How many s, p and d electrons does Nb³⁵⁺ have?

Nb³⁵⁺ (carbon-like niobium) has 6 electrons and a fixed nucleus, with H = Σᵢ(−½∇ᵢ² − 41/rᵢ) + W (continuum, nonrelativistic, atomic units), where W sums 1/rᵢⱼ over 15 pairs. Let n count the electrons with orbital angular momentum l. Bound ⟨n⟩ in an exact ground state, of energy E.

Bounds are rounded outwards (lower ones down, upper ones up). The gap and percentages come from the printed numbers.

The Hartree–Fock determinant 1s² 2s² 2p² ³P gives E ≤ −2390.8. So for any number t, a lower bound L on H + tn gives, in the ground state, t⟨n⟩ ≥ L − E ≥ L + 2390.8. Smearing the 6 electrons to Gaussians of width s lowers their repulsion, and their difference from a screening charge (charges q shaped like exp(−r²/a²)) has a positive Coulomb energy. Dropping that square gives Onsager's inequality W ≥ Σᵢu(rᵢ) − D, with u(r) = maxₛ[Σq erf(r/√(a² + s²))/r − 1/(√(2π)s)] and D = ΣΣqq′/√(π(a² + a′²)). That leaves independent electrons, whose lowest levels we add up. At t = 0, (q, a) = (1.48, 0.037), (1.81, 0.086), (2.69, 0.17) gives D ≤ 142.75 (the unrounded sum of self-energies near 23.6, 15.2, 17.0 and cross terms near 32.3, 25.8, 28.8). At a few radii, with one term for each Gaussian and the smeared electron's self-energy last, adding the terms as rounded:

r | best s | u(r) | screened charge 41 − ru
0.02 | 0.029 | 33.5 + 22.1 + 17.5 − 13.8 = 59.3 | 39.8
0.05 | 0.039 | 24.0 + 19.8 + 16.9 − 10.2 = 50.5 | 38.5
0.1 | 0.061 | 14.1 + 14.8 + 15.2 − 6.5 = 37.6 | 37.2
0.2 | 0.11 | 7.3 + 8.7 + 11.3 − 3.6 = 23.7 | 36.3

Lower bounds on the filled levels of −½∇² − 41/r + u are 1s² −786.04, 2s² −178.85, 2p² −175.17, so E ≥ −2280.12 − 142.75 ≥ −2422.9. That gap, 32.1 or 1.3% of the upper bound's size, gets divided by t, so t can't be small, while a large t distorts the atom.

The term tn shifts every level of one l by t, so t > 0 bounds the count from below and t < 0 from above. Each time the screening is refitted and the levels are refilled. An l that the determinant leaves empty is only lowered. The table has the best t of a round series, and, if that gives information, a smaller and a larger one.

l | t | L | count
s | 200 | −2015.3 | ≥ 1.87
s | 500 | −1415.3 | ≥ 1.95
s | 1000 | −1182.5 | ≥ 1.20
s | −50 | −2622.9 | ≤ 4.65
s | −100 | −2823.2 | ≤ 4.33
s | −200 | −3420.6 | ≤ 5.15
p | 50 | −2322.9 | ≥ 1.35
p | 100 | −2223.2 | ≥ 1.67
p | 200 | −2220.6 | ≥ 0.85
p | −200 | −3215.3 | ≤ 4.13
p | −500 | −4415.3 | ≤ 4.05
p | −1000 | −7182.5 | ≤ 4.80
d | −50 | −2422.9 | ≤ 0.65
d | −100 | −2422.9 | ≤ 0.33
d | −200 | −2797.4 | ≤ 2.04

With the s levels raised by 500, (q, a) = (1.29, 0.036), (2.22, 0.079), (2.47, 0.16) gives D ≤ 152.37 and, per electron, the lower bounds 1s² −283.50, 2p⁴ −173.97, so H + tn ≥ −1262.88 − 152.37 ≥ −1415.3. Compared with t = 0, the filling has 2 more in 2p, with 2 fewer in 2s. Hence the s count is ≥ (−1415.3 + 2390.8)/500 ≥ 1.95.

With the p levels raised by 100, (q, a) = (1.57, 0.038), (2.42, 0.1), (1.99, 0.23) gives D ≤ 132.98 and, per electron, the lower bounds 1s² −788.42, 2s² −180.07, 2p² −76.60, so H + tn ≥ −2090.18 − 132.98 ≥ −2223.2. The filling is that of t = 0. Hence the p count is ≥ (−2223.2 + 2390.8)/100 ≥ 1.67.

With the p levels lowered by 500, (q, a) = (1.29, 0.036), (2.22, 0.079), (2.47, 0.16) gives D ≤ 152.37 and, per electron, the lower bounds 1s² −783.50, 2p⁴ −673.97, so H + tn ≥ −4262.88 − 152.37 ≥ −4415.3. Compared with t = 0, the filling has 2 more in 2p, with 2 fewer in 2s. Hence the p count is ≤ (−4415.3 + 2390.8)/(−500) ≤ 4.05.

Taking the best rows, and that each count lies between 0 and 6:

l | determinant | certified
s | 2 + 2 | 1.95 to 4.33
p | 2 | 1.67 to 4.05
d | 0 | 0.00 to 0.33

The lower bounds account for 3.62 of the 6 electrons, or 60%. The table shows a positive mean count for s and p, and leaves that open for d.